Ising model on the flattened diamond lattice, with J₁, J₂, W and h

The infinite flattened diamond lattice has sites (0,0,0), (1,1,1), repeated with periods (0,0,4), (2,0,2) and (0,2,2), with metric R² = 7x² + 7y² + z². Each site has a spin σ = ±1, and H = Σ J σᵢσⱼ + Σ W σᵢσⱼσₖ − Σ h σᵢ, counting each pair once, with couplings labelled by symmetry class. W acts on every image of the triangle (0,0,0), (1,1,1), (2,0,2) (4 per site).

class | R² | example | pairs per site
1 | 15 | (0,0,0) to (1,1,1) | 2
2 | 16 | (0,0,0) to (0,0,4) | 1

Bound the ground-state energy per site, E₀, for (J₁, J₂, W, h) = (6, 4, 1, 3), (4, 1, −1, 3) and (6, 6, −1, 7).

With spatial averages M = ⟨σ⟩, C = ⟨σᵢσⱼ⟩ and T = ⟨σᵢσⱼσₖ⟩, the energy per site is E = 2J₁C₁ + J₂C₂ + 4WT − hM. An inequality that holds in every state of a small cluster can be averaged over all the cluster's symmetry images. That makes it a linear constraint on these moments in any configuration, periodic or not. Below, a, b, c, … are the values on a cluster's sites, in order, and brackets give the classes of their pairs. Each step adds a constraint that the last optimum violates, and minimizes E again. The steps were picked from a wider search, with the final certificate known.

For (6, 4, 1, 3), E = −3M + 12C₁ + 4C₂ + 4T. Term by term, E ≥ −23 at the moments (M, C₁, C₂, T) = (1, −1, −1, −1).
On the pair a (0,0,0), b (0,0,4) [in class 2], L₁ = ⟨(1−a)(1−b)⟩ = 1 − 2M + C₂ ≥ 0. It was −2 at the last optimum; now linear programming gives E ≥ −20 at (0, −1, −1, −1).
On the triangle a (0,0,0), b (1,1,1), c (2,0,2), add these lines, whose means follow the arrows:
  a + c → 2M
  ab + bc → 2C₁
  2abc → 2T
Over 2³ states the least sum is −2, so L₂ = 1 + M + C₁ + T ≥ 0. It was −1; now E ≥ −16 at (0, −1, −1, 0).
On the tetrahedron a (0,0,0), b (1,1,1), c (2,0,2), d (0,0,4), add:
  2(a + b + c) → 6M
  2(ab + bc) → 4C₁
  ad → C₂
  ac − cd → 0, in a further class 4, with R² = 32
  2abc → 2T
Over 2⁴ states the least sum is −3, so L₃ = 3 + 6M + 4C₁ + C₂ + 2T ≥ 0. It was −2; now E ≥ −47/3 at (1/3, −1, −1/3, −1/3).
On (0,0,0), (1,1,1) [in class 1], L₄ = ⟨(1−a)(1−b)⟩ = 1 − 2M + C₁ ≥ 0. It was −2/3; now E ≥ −63/5 at (1/5, −3/5, −3/5, −3/5).
The certificate is E + 63/5 = (23/10)L₁ + (3/5)L₂ + (17/10)L₃ + (23/5)L₄, in which no term is negative. From above, a search of periodic cells suggests σ = −1 only where z ≡ 0, 2 mod 5 (10-site cell). Per cell 16 of 20 and 8 of 10 pairs are antiparallel, which matches the optimum, so E₀ = −63/5.
Relative to the ordering energy (a uniformly random configuration’s energy minus this one’s), 63/5, the gap went 83%, 59%, 27%, 24%, 0, and dropping one constraint reopens it to 9.1% (L₁), 1.2% (L₂), 27% (L₃) or 24% (L₄). For general couplings the multipliers are (8J₂ + 12W + h − 4J₁)/10 on L₁, (32W + h − 4J₁ − 2J₂)/5 on L₂, (4J₁ + 2J₂ − 12W − h)/10 on L₃ and (6J₁ − 2J₂ − 8W + h)/5 on L₄. Varying h alone, the proof holds for 0 ≤ h ≤ 20. Above 20 the structure is beaten by σ = −1 only where z ≡ 0 mod 3 (6-site cell), with moments (1/3, −1/3, −1/3, −1).

For (4, 1, −1, 3), E = −3M + 8C₁ + C₂ − 4T. With L₁ to L₄, E ≥ −13 at (0, −1, −1, 1).
On the sites of L₂, add:
  −(a + c) → −2M
  ab + bc → 2C₁
  −2abc → −2T
Over 2³ states the least sum is −2, so L₅ = 1 − M + C₁ − T ≥ 0. It was −1; now E ≥ −70/9 at (1/9, −7/9, −7/9, 1/9).
On the sites of L₃, add:
  −2(a + b + c) → −6M
  2(ab + bc) → 4C₁
  ad → C₂
  ac − cd → 0, in class 4
  −2abc → −2T
Over 2⁴ states the least sum is −3, so L₆ = 3 − 6M + 4C₁ + C₂ − 2T ≥ 0. It was −16/9; now E ≥ −29/4 at (−1/4, −1/2, −1, 3/4).
On the sites of L₁, L₇ = ⟨(1+a)(1+b)⟩ = 1 + 2M + C₂ ≥ 0. It was −1/2; now E ≥ −36/5 at (−1/5, −3/5, −3/5, 3/5).
The certificate is E + 36/5 = (11/20)L₃ + (22/5)L₅ + (7/20)L₆ + (1/10)L₇. Take σ = +1 only where z ≡ 0, 2 mod 5 (10-site cell). Per cell 16 of 20 and 8 of 10 pairs are antiparallel, which matches the optimum, so E₀ = −36/5.
Relative to the ordering energy, 36/5, the gap went 81%, 8.0%, 0.69%, 0, and dropping one constraint reopens it to 20% (L₃), 39% (L₅), 8.0% (L₆) or 0.69% (L₇). As M = −1/5 + (1/20)L₃ + (2/5)L₅ − (3/20)L₆ + (1/10)L₇, any configuration within ε of E₀ has −1/5 − (3/7)ε ≤ M ≤ −1/5 + ε.

For (6, 6, −1, 7), E = −7M + 12C₁ + 6C₂ − 4T. With L₁ to L₇, E ≥ −12 at (0, −1/2, −1, 0).
The certificate is E + 12 = (1/2)L₃ + (5/2)L₆ + (5/2)L₇ + (1/2)(1 + C₂). Take σ = −1 only where x + y − z ≡ 0, 5 mod 8 (4-site cell). Per cell 6 of 8 and 4 of 4 pairs are antiparallel, which matches the optimum, so E₀ = −12.
Relative to the ordering energy, 12, dropping one constraint reopens the gap to 8.3% (L₃), 28% (L₆) or 10% (L₇). The simpler choice of σ = −1 only where x ≡ 1 mod 2 (2-site cell) has moments (0, −1, 1, 0), so the certificate's nonzero terms are L₇ = 2 and 1 + C₂ = 2, and it lies (5/2)·2 + (1/2)·2 = 6 above the lower bound.

The searches whose results were kept took 0.5 s.